Bounding H² instead of H: an Ising–XXZ model on two triangles that share a side

Each site has a spin ½ with Pauli matrices X, Y, Z, and a string is a product of these. Enclose the lowest eigenvalue E₀ of
  (a) H = −Z₁Z₂ − Z₁Z₃ − Z₂Z₃ − Z₂Z₄ − Z₃Z₄ + X₂X₃ + Y₂Y₃
  (b) H = 4Z₁Z₂ + 4Z₁Z₃ + Z₂Z₃ + 4Z₂Z₄ + 4Z₃Z₄ + X₂X₃ + Y₂Y₃
  (c) H = −2Z₁Z₂ − 2Z₁Z₃ − 2Z₂Z₃ − 2Z₂Z₄ − 2Z₃Z₄ + X₂X₃ + Y₂Y₃

Bounds are rounded outwards (lower ones down, upper ones up). Percentages come from the rounded numbers as printed.

(a) A sum Σ aP of mutually anticommuting strings squares to Σ a², so it is at least −√(Σ a²). Splitting the terms into such groups,
  X₂X₃ − Z₁Z₃ ≥ −√(1 + 1) = −√2
  Y₂Y₃ − Z₂Z₄ ≥ −√(1 + 1) = −√2
  −Z₁Z₂ − Z₂Z₃ − Z₃Z₄ ≥ −3 (term by term)
and E₀ ≥ −3 − 2√2 ≥ −5.8285.

In H², only commuting pairs leave cross terms:
  2(−Z₁Z₂)(−Z₁Z₃) = 2Z₂Z₃
  2(−Z₁Z₂)(−Z₂Z₃) = 2Z₁Z₃
  2(−Z₁Z₂)(−Z₂Z₄) = 2Z₁Z₄
  2(−Z₁Z₂)(−Z₃Z₄) = 2Z₁Z₂Z₃Z₄
  2(−Z₁Z₃)(−Z₂Z₃) = 2Z₁Z₂
  2(−Z₁Z₃)(−Z₂Z₄) = 2Z₁Z₂Z₃Z₄
  2(−Z₁Z₃)(−Z₃Z₄) = 2Z₁Z₄
  2(−Z₂Z₃)(−Z₂Z₄) = 2Z₃Z₄
  2(−Z₂Z₃)(−Z₃Z₄) = 2Z₂Z₄
  2(−Z₂Z₃)(X₂X₃) = 2Y₂Y₃
  2(−Z₂Z₃)(Y₂Y₃) = 2X₂X₃
  2(−Z₂Z₄)(−Z₃Z₄) = 2Z₂Z₃
  2(X₂X₃)(Y₂Y₃) = −2Z₂Z₃
So H² = 7 + 2Z₂Z₃ + 2Z₁Z₃ + 4Z₁Z₄ + 4Z₁Z₂Z₃Z₄ + 2Z₁Z₂ + 2Z₃Z₄ + 2Z₂Z₄ + 2Y₂Y₃ + 2X₂X₃. Shifting H cancels Y₂Y₃ and X₂X₃: (H − 1)² = 8 + 4Z₂Z₃ + 4Z₁Z₃ + 4Z₁Z₄ + 4Z₁Z₂Z₃Z₄ + 4Z₁Z₂ + 4Z₃Z₄ + 4Z₂Z₄.

Grouping again,
  4Z₁Z₂ + 4Z₁Z₃ + 4Z₂Z₃ + 4Z₁Z₄ + 4Z₂Z₄ + 4Z₃Z₄ + 4Z₁Z₂Z₃Z₄ ≤ 28 (term by term)
Thus (H − 1)² ≤ 36 and E₀ ≥ −5.

For an upper bound, take the uniform mixture with Z₁Z₂ = Z₁Z₃ = Z₃Z₄ = 1. Only products of the fixed strings have nonzero means, so ⟨Z₂Z₃⟩ = ⟨Z₂Z₄⟩ = 1, ⟨X₂X₃⟩ = ⟨Y₂Y₃⟩ = 0. This gives ⟨H⟩ = −1 − 1 − 1 − 1 − 1 = −5. The bounds meet, so E₀ = −5.

(b) Grouping the terms,
  X₂X₃ + 4Z₁Z₃ ≥ −√(1 + 16) = −√17
  Y₂Y₃ + 4Z₂Z₄ ≥ −√(1 + 16) = −√17
  4Z₁Z₂ + Z₂Z₃ + 4Z₃Z₄ ≥ −9 (term by term)
and E₀ ≥ −9 − 2√17 ≥ −17.2463.

The cross terms are
  2(4Z₁Z₂)(4Z₁Z₃) = 32Z₂Z₃
  2(4Z₁Z₂)(Z₂Z₃) = 8Z₁Z₃
  2(4Z₁Z₂)(4Z₂Z₄) = 32Z₁Z₄
  2(4Z₁Z₂)(4Z₃Z₄) = 32Z₁Z₂Z₃Z₄
  2(4Z₁Z₃)(Z₂Z₃) = 8Z₁Z₂
  2(4Z₁Z₃)(4Z₂Z₄) = 32Z₁Z₂Z₃Z₄
  2(4Z₁Z₃)(4Z₃Z₄) = 32Z₁Z₄
  2(Z₂Z₃)(4Z₂Z₄) = 8Z₃Z₄
  2(Z₂Z₃)(4Z₃Z₄) = 8Z₂Z₄
  2(Z₂Z₃)(X₂X₃) = −2Y₂Y₃
  2(Z₂Z₃)(Y₂Y₃) = −2X₂X₃
  2(4Z₂Z₄)(4Z₃Z₄) = 32Z₂Z₃
  2(X₂X₃)(Y₂Y₃) = −2Z₂Z₃
So H² = 67 + 62Z₂Z₃ + 8Z₁Z₃ + 64Z₁Z₄ + 64Z₁Z₂Z₃Z₄ + 8Z₁Z₂ + 8Z₃Z₄ + 8Z₂Z₄ − 2Y₂Y₃ − 2X₂X₃. Shifting H cancels Z₂Z₃: (H − 31)² = 1028 − 240Z₁Z₃ + 64Z₁Z₄ + 64Z₁Z₂Z₃Z₄ − 240Z₁Z₂ − 240Z₃Z₄ − 240Z₂Z₄ − 64Y₂Y₃ − 64X₂X₃.

Grouping again,
  −64X₂X₃ − 240Z₁Z₃ ≤ √(4096 + 57600) = 16√241
  −64Y₂Y₃ − 240Z₂Z₄ ≤ √(4096 + 57600) = 16√241
  −240Z₁Z₂ + 64Z₁Z₄ − 240Z₃Z₄ + 64Z₁Z₂Z₃Z₄ ≤ 608 (term by term)
Thus (H − 31)² ≤ 1636 + 32√241 and E₀ ≥ −15.182.

For an upper bound, take the uniform mixture with Z₁Z₂ = Z₁Z₃ = Z₃Z₄ = −1. Then ⟨Z₂Z₃⟩ = 1, ⟨Z₂Z₄⟩ = −1, ⟨X₂X₃⟩ = ⟨Y₂Y₃⟩ = 0. This gives ⟨H⟩ = 4·(−1) + 4·(−1) + 1 + 4·(−1) + 4·(−1) = −15.

Hence −15.182 ≤ E₀ ≤ −15, a gap of 1.2% of the trial energy's depth below the spectrum's mean (at 0). Numerically (uncertified) E₀ ≈ −15.0000, so the lower bound has all of the slack.

(c) Grouping the terms,
  X₂X₃ − 2Z₁Z₃ ≥ −√(1 + 4) = −√5
  Y₂Y₃ − 2Z₂Z₄ ≥ −√(1 + 4) = −√5
  −2Z₁Z₂ − 2Z₂Z₃ − 2Z₃Z₄ ≥ −6 (term by term)
and E₀ ≥ −6 − 2√5 ≥ −10.4722.

The cross terms are
  2(−2Z₁Z₂)(−2Z₁Z₃) = 8Z₂Z₃
  2(−2Z₁Z₂)(−2Z₂Z₃) = 8Z₁Z₃
  2(−2Z₁Z₂)(−2Z₂Z₄) = 8Z₁Z₄
  2(−2Z₁Z₂)(−2Z₃Z₄) = 8Z₁Z₂Z₃Z₄
  2(−2Z₁Z₃)(−2Z₂Z₃) = 8Z₁Z₂
  2(−2Z₁Z₃)(−2Z₂Z₄) = 8Z₁Z₂Z₃Z₄
  2(−2Z₁Z₃)(−2Z₃Z₄) = 8Z₁Z₄
  2(−2Z₂Z₃)(−2Z₂Z₄) = 8Z₃Z₄
  2(−2Z₂Z₃)(−2Z₃Z₄) = 8Z₂Z₄
  2(−2Z₂Z₃)(X₂X₃) = 4Y₂Y₃
  2(−2Z₂Z₃)(Y₂Y₃) = 4X₂X₃
  2(−2Z₂Z₄)(−2Z₃Z₄) = 8Z₂Z₃
  2(X₂X₃)(Y₂Y₃) = −2Z₂Z₃
So H² = 22 + 14Z₂Z₃ + 8Z₁Z₃ + 16Z₁Z₄ + 16Z₁Z₂Z₃Z₄ + 8Z₁Z₂ + 8Z₃Z₄ + 8Z₂Z₄ + 4Y₂Y₃ + 4X₂X₃. Shifting H cancels Y₂Y₃ and X₂X₃: (H − 2)² = 26 + 22Z₂Z₃ + 16Z₁Z₃ + 16Z₁Z₄ + 16Z₁Z₂Z₃Z₄ + 16Z₁Z₂ + 16Z₃Z₄ + 16Z₂Z₄.

Grouping again,
  16Z₁Z₂ + 16Z₁Z₃ + 22Z₂Z₃ + 16Z₁Z₄ + 16Z₂Z₄ + 16Z₃Z₄ + 16Z₁Z₂Z₃Z₄ ≤ 118 (term by term)
Thus (H − 2)² ≤ 144 and E₀ ≥ −10.

For an upper bound, take the uniform mixture with Z₁Z₂ = Z₁Z₃ = Z₃Z₄ = 1. Then ⟨Z₂Z₃⟩ = ⟨Z₂Z₄⟩ = 1, ⟨X₂X₃⟩ = ⟨Y₂Y₃⟩ = 0. This gives ⟨H⟩ = −2 − 2 − 2 − 2 − 2 = −10. The bounds meet, so E₀ = −10.